Certified correlations of a spin-(½, 1, ½, ½) Heisenberg branched chain with four sites and two pendant spins per cell

Each cell n ∈ ℤ has spins aₙ, bₙ, cₙ and dₙ of lengths ½, 1, ½ and ½ (ħ = 1), and

H = Σₙ [aₙ·bₙ + bₙ·cₙ + bₙ·dₙ + dₙ·bₙ₊₁].

Bound the mean of O = aₙ·bₙ, averaged over n, in every ground state, and then other correlations.

Bounds are rounded outwards (lower ones down, upper ones up). Widths come from the printed bounds.

The spectrum of O runs from −1 to 0.5. A matrix-product state of bond dimension χ = 48 has energy at most U = −2.8687 per cell. A ground state of H is a trial state for H + tΣₙO, so if that operator's energy is at least L(t), then t⟨O⟩ ≥ L(t) − U.

For t = 2, that operator is the sum of the translates of

K = 3 a₂·b₂ + b₂·c₂ + b₂·d₂ + d₁·b₂.

The sectors of K begin at −4 for total spin 0, −(5 + √21)/2 ≈ −4.7913 for 1, −2.303 for 2 and 3 for 3. So ⟨O⟩ ≥ (−4.792 + 2.8687)/2 ≥ −0.962.

For t = −0.5, take

K = 0.5 a₂·b₂ + b₂·c₂ + b₂·d₂ + d₁·b₂.

The sectors of K begin at −2.25 for total spin 0, −(15 + √41)/8 ≈ −2.6754 for 1, −0.943 for 2 and 1.75 for 3. So ⟨O⟩ ≤ (−2.676 + 2.8687)/(−0.5) ≤ −0.385.

Averaged over translations, any state's density matrix on the consecutive sites c₁, d₁, a₂, b₂, c₂, d₂, a₃, b₃, c₃, d₃ (written c₁…d₃) has equal marginals on its first and last six spins. Minimizing the energy over all such matrices, at round values of t picked with hindsight from the optimization below, gives:

t | L(t) | ⟨O⟩
−1 | −2.331 | ≤ −0.537
−0.5 | −2.522 | ≤ −0.693
−0.2 | −2.7296 | ≤ −0.695
0.2 | −3.0513 | ≥ −0.913
0.5 | −3.313 | ≥ −0.889
1 | −3.768 | ≥ −0.900

With t optimized for each side, and shown rounded, the interval closes as follows. Each row rests on separate certificates, which are not printed. Widths are fractions of the operator's spectral range.

best cluster tried of each length, by L(0) | L(0) | best t (lower, upper) | ⟨O⟩ | width | time
d₁…d₂ | −3.00001 | 2.1, −0.675 | −0.962 to −0.407 | 37% | 0.1 s
c₁…d₂ | −2.955 | 1.44, −0.588 | −0.944 to −0.515 | 29% | 0.1 s
c₁…a₃ | −2.918 | 1.18, −0.413 | −0.940 to −0.580 | 24% | 0.2 s
b₁…a₃ | −2.917 | 0.97, −0.44 | −0.928 to −0.612 | 21% | 0.5 s
d₁…d₃ | −2.892 | 0.584, −0.357 | −0.898 to −0.692 | 14% | 0.7 s
c₁…d₃ | −2.886 | 0.482, −0.317 | −0.887 to −0.708 | 12% | 3 s

Without any U, c₁…d₃ allows −1 to 0.5; with U = −1.99999 (χ = 1), −1 to 0.312; with U = −2.778 (χ = 2), −0.970 to −0.526; with U = −2.857 (χ = 4), −0.908 to −0.676.

The same method bounds other means. The last two columns, from the density matrix that gives L(0) and from the trial state, are uncertified.

operator | spectral range | proved on c₁…d₃ | width | at L(0) | trial state
aₙ·bₙ | 1.5 | −0.887 to −0.708 | 12% | −0.807 | −0.815
bₙ·dₙ | 1.5 | −0.738 to −0.516 | 15% | −0.633 | −0.619
cₙ·dₙ | 1 | 0.193 to 0.243 | 5.0% | 0.224 | 0.222
aₙ·cₙ | 1 | 0.234 to 0.25 | 1.6% | 0.249 | 0.250
cₙ·aₙ₊₁ | 1 | 0.116 to 0.206 | 9.0% | 0.168 | 0.155
bₙ·aₙ₊₁ | 1.5 | −0.444 to −0.197 | 16% | −0.328 | −0.289
bₙ·bₙ₊₁ | 3 | 0.435 to 0.759 | 11% | 0.613 | 0.539
dₙ·dₙ₊₁ | 1 | 0.175 to 0.235 | 6.0% | 0.211 | 0.197
cₙ·dₙ₊₁ | 1 | 0.105 to 0.206 | 10% | 0.167 | 0.146

These averages over n have consequences. The spins aₙ and bₙ are entangled for at least some n, as −0.708 < −0.5, the limit for separable states. The spins bₙ and dₙ are entangled for at least some n, as −0.516 < −0.5.